Band bottom of a hexagonal array of quantum dots with space group P6/mmm

A particle in the infinite continuum has H = −∇²/(4π²) + V. The cell is spanned by two unit vectors 120° apart and a perpendicular one of length 1. With centres in fractional coordinates, V = −4 in balls of radius 0.16 centred at (1/3, 2/3, 1/4), (1/3, 2/3, 3/4), (2/3, 1/3, 1/4) and (2/3, 1/3, 3/4); V = −8 in balls of radius 0.08 centred at (0, 1/2, 1/2), (1/2, 0, 1/2) and (1/2, 1/2, 1/2); and V = 0 elsewhere. Bound its least energy E₀.

Bounds are rounded outwards (lower ones down, upper ones up), and each term in a sum's upper bound is rounded up. Percentage widths come from the printed numbers.

The balls fill f = 4×(4π/3)×0.16³/(√3/2) ≈ 0.079246 and 3×(4π/3)×0.08³/(√3/2) ≈ 0.007429 of the cell. So ⟨V⟩ ≈ −0.37642, its variance is σ² ≈ 1.6017, and −8 ≤ E₀ ≤ −0.376. Wave vectors are listed in the reciprocal basis, so exp(2πi G·r) is periodic for integers G = (h, j, l), and |G|² = (4/3)[h² + hj + j² + 0.75l²]. The ground state is periodic, and every wave but the constant has kinetic energy t = |G|² ≥ 1. Temple's bound fails, since 1 − 8 doesn't exceed ⟨V⟩. Capping all those t at 1 lowers H to 1 + V minus the projector on the constant. So E is a lower bound if 1 + V − E is positive, with harmonic mean at least 1. At E = −7.009 that mean is 1/(0.079246/4.009 + 0.007429/0.009 + 0.913325/8.009) ≈ 1.0425.

The Fourier coefficients are V(G) = Σ V f F S, where F = 3(sin x − x cos x)/x³ at x = 2π|G| × radius, and S is the mean of exp(−2πi G·r) over the centres. Let w sum |V(G)|² over a set of equivalent G, so that by Parseval the w total σ². Off the constant, H ≥ t − 8, so by the Schur complement any E below −7 with Σ w/(t − 8 − E) ≤ ⟨V⟩ − E is a lower bound. Try E = −7.002, with F and w calculated from unrounded values:

G | count | t | x | F | S | w | w/(t − 0.998) ≤
(0, 0, 1) | 2 | 1 | 1.01, 0.50 | 0.903, 0.975 | 0, −1 | 0.0067156 | 3.3578
(1, 0, 0) | 6 | 4/3 | 1.16, 0.58 | 0.872, 0.967 | −0.5, −0.333 | 0.14844 | 0.4427
(1, 0, 1) | 12 | 7/3 | 1.54, 0.77 | 0.783, 0.942 | 0, 0.333 | 0.00418 | 0.0032
(1, 1, 0) | 6 | 4 | 2.01, 1.01 | 0.650, 0.903 | 1, −0.333 | 0.2124 | 0.0708
(0, 0, 2) | 2 | 4 | 2.01, 1.01 | 0.650, 0.903 | −1, 1 | 0.0464 | 0.0155
(1, 1, 1) | 12 | 5 | 2.25, 1.12 | 0.578, 0.879 | 0, 0.333 | 0.00364 | 0.0010
(2, 0, 0) | 6 | 16/3 | 2.32, 1.16 | 0.555, 0.872 | −0.5, 1 | 0.00785 | 0.0019
(1, 0, 2) | 12 | 16/3 | 2.32, 1.16 | 0.555, 0.872 | 0.5, −0.333 | 0.0600 | 0.0139

The remaining 1.112, or 69% of σ², has t ≥ 19/3 and adds at most 0.2085. The total, 4.1153, is under ⟨V⟩ − E ≥ 6.6255, so E₀ ≥ −7.002, which beats −7.009.

Now keep all waves below t = Λ, and write [g] for a function's matrix in them. Schur's bound subtracts ([V²] − [V]²)/(Λ − 8 − E) from [V]. Capping the kinetic energy at Λ replaces [V] by [1/(Λ + V − E)]⁻¹ − Λ + E, since a positive g is at least [1/g]⁻¹. Either way, E is a lower bound if t plus that matrix has no eigenvalue below E.

waves | Λ | Ritz (upper) | Schur | capped | width/(⟨V⟩ − E₀) | time
1 | 1 | −0.37 | −7.24 | −7.01 | 1379% | 9 ms
21 | 4 | −0.49 | −4.75 | −4.18 | 766% | 12 ms
59 | 19/3 | −0.65 | −3.06 | −2.30 | 343% | 22 ms
145 | 12 | −0.80 | −1.19 | −1.01 | 44% | 50 ms
405 | 25 | −0.847 | −0.912 | −0.897 | 10% | 0.3 s
1057 | 44 | −0.858 | −0.881 | −0.877 | 3.9% | 3.8 s

So −0.877 ≤ E₀ ≤ −0.858. The table's percentages take ⟨V⟩ − E₀ as 0.48158. From 145 waves on, the width falls about as Λ^−1.8. The Ritz state has kinetic energy 0.71, and 35% and 1.8% of its weight in the two sets of balls, which fill 7.9% and 0.74%.

Second-order perturbation theory has Σw/t ≈ 0.0067 + 0.1113 + 0.0018 + 0.0531 + 0.0116 + 0.0007 + 0.0015 + 0.0113, plus at most 0.1756. Its energy, in [−0.751, −0.574], is provably too high.

At other strengths:

V scaled by | ⟨V⟩ | capped, one wave | E₀ from 405 waves
−1 | 0.376 | 0.070 | [0.2080, 0.2156]
0.25 | −0.094 | −1.016 | [−0.1148, −0.1131]
1 | −0.376 | −7.009 | [−0.897, −0.847]
4 | −1.506 | −31.008 | [−16.1, −9.8]